A donor off centre in a square quantum well

An electron between hard walls at z = 0 and 1 has H = ½p² − 1/r, with r measured from z = 0.125 on the axis, in effective atomic units. In the continuum, enclose E, the lowest level with L_z = −1, measured from ½π².

Bounds are rounded outwards (lower ones down, upper ones up), with the costs Δ rounded down, and θ and the lowest K up. Percentages come from the printed bounds, and the one after “at most” is rounded up.

With ρ the distance in the plane, 1/r ≤ 1/ρ gives the two-dimensional level n = 3/2, E ≥ −2/9.

Subband n is sin(nπz). The next six subbands, 2, 3, 4, 5, 6 and 7, cost 3, 8, 15, 24, 35 and 48 times ½π² more than the lowest, or at least Δ = 14.8, 39.4, 74, 118, 172 and 236. Hydrogen's level n = 2 gives ⟨1/r⟩ ≤ √(2⟨K⟩)/2 for the whole kinetic energy K. The ratio of that bound to K's excess over the threshold falls as K grows. So in the higher subbands it is greatest at their lowest K, about 19.8, where it's √39.6/29.6 ≤ θ = 0.22. So 0.78Δ is left after the attraction. Let V(ρ) be the elements of 1/r from the lowest subband, with V₁ the diagonal one. Keeping that subband alone, the planar well of depth V₁ bounds E from above. Completing a square with each higher subband's remaining cost gives the deeper well W = V₁ + ΣV²/(0.78Δ), which bounds it from below. The table shows three of the V. Its W sums five, unrounded, and charges the rest of the variance to the sixth Δ.
ρ | 1/ρ | V₁ | V to 2 | V to 3 | V to 4 | variance of 1/r | W | 0.96/ρ + 0.011
0.04 | 25.0 | 3.92 | 2.7 | 1.9 | 1.3 | 15 | 4.72 | 24.0
0.07 | 14.3 | 3.53 | 2.1 | 1.2 | 0.70 | 6.6 | 3.96 | 13.7
0.1 | 10.0 | 3.25 | 1.7 | 0.82 | 0.39 | 3.7 | 3.52 | 9.61
0.2 | 5.00 | 2.60 | 0.94 | 0.25 | 0.060 | 0.95 | 2.68 | 4.81
0.4 | 2.50 | 1.84 | 0.36 | 0.0099 | −0.0025 | 0.13 | 1.85 | 2.41
0.8 | 1.25 | 1.12 | 0.089 | −0.014 | 0.0017 | 0.0081 | 1.12 | 1.21
1 | 1.00 | 0.928 | 0.051 | −0.0098 | 0.0017 | 0.0027 | 0.928 | 0.971
2 | 0.500 | 0.490 | 0.0078 | −0.0020 | 5.0e-4 | 6.6e-5 | 0.490 | 0.491
4 | 0.250 | 0.249 | 0.0010 | −2.8e-4 | 7.8e-5 | 1.2e-6 | 0.249 | 0.251
8 | 0.125 | 0.125 | 1.3e-4 | −3.7e-5 | 1.0e-5 | 1.9e-8 | 0.125 | 0.131
The last column is proved to exceed W, so E ≥ −0.011 − 0.96²/(2·1.5²) ≥ −0.216. The mean squared separation along z is 1·(43/192 − 0.5/π²) ≈ 0.173298, so far out V₁ ≈ 1/ρ − 0.0866/ρ³.

Fine staircases put V₁'s level between −0.206270 and −0.206214, so E ≤ −0.206214. All the V² add up to the variance of 1/r in the lowest subband, so W's sum can stop after a few terms, with the remainder charged to the next Δ:
terms | next Δ | lower | gap/binding | seconds
0 | 14.8 | −0.206367 | 0.074% | 0.6
1 | 39.4 | −0.206364 | 0.073% | 0.6
2 | 74 | −0.206364 | 0.073% | 0.6
3 | 118 | −0.206364 | 0.073% | 0.6
5 | 236 | −0.206364 | 0.073% | 0.6
So one subband misses at most 0.073% of the binding energy, which is taken at the upper bound. The staircases' own error is 37% of the last gap.

The one-subband state has ⟨ρ⟩ ≈ 3.24 and ⟨V₁⟩ ≈ 0.391, and ⟨V²⟩/Δ is 0.0010/14.8 ≈ 6.8e-5 for 2, 3.8e-5/39.4 ≈ 9.6e-7 for 3, 4.9e-6/74 ≈ 6.6e-8 for 4, 1.6e-6/118 ≈ 1.4e-8 for 5 and 3.3e-7/172 ≈ 1.9e-9 for 6 (uncertified).

Scaling the whole geometry, with each E measured from its own subband:
width | θ | lower | upper | gap/binding
0.3 | 0.064 | −0.2198838 | −0.2198190 | 0.029%
0.6 | 0.13 | −0.2147235 | −0.2146460 | 0.036%
0.8 | 0.18 | −0.210639 | −0.210534 | 0.050%
1 | 0.22 | −0.206364 | −0.206214 | 0.073%
1.2 | 0.26 | −0.202058 | −0.201837 | 0.11%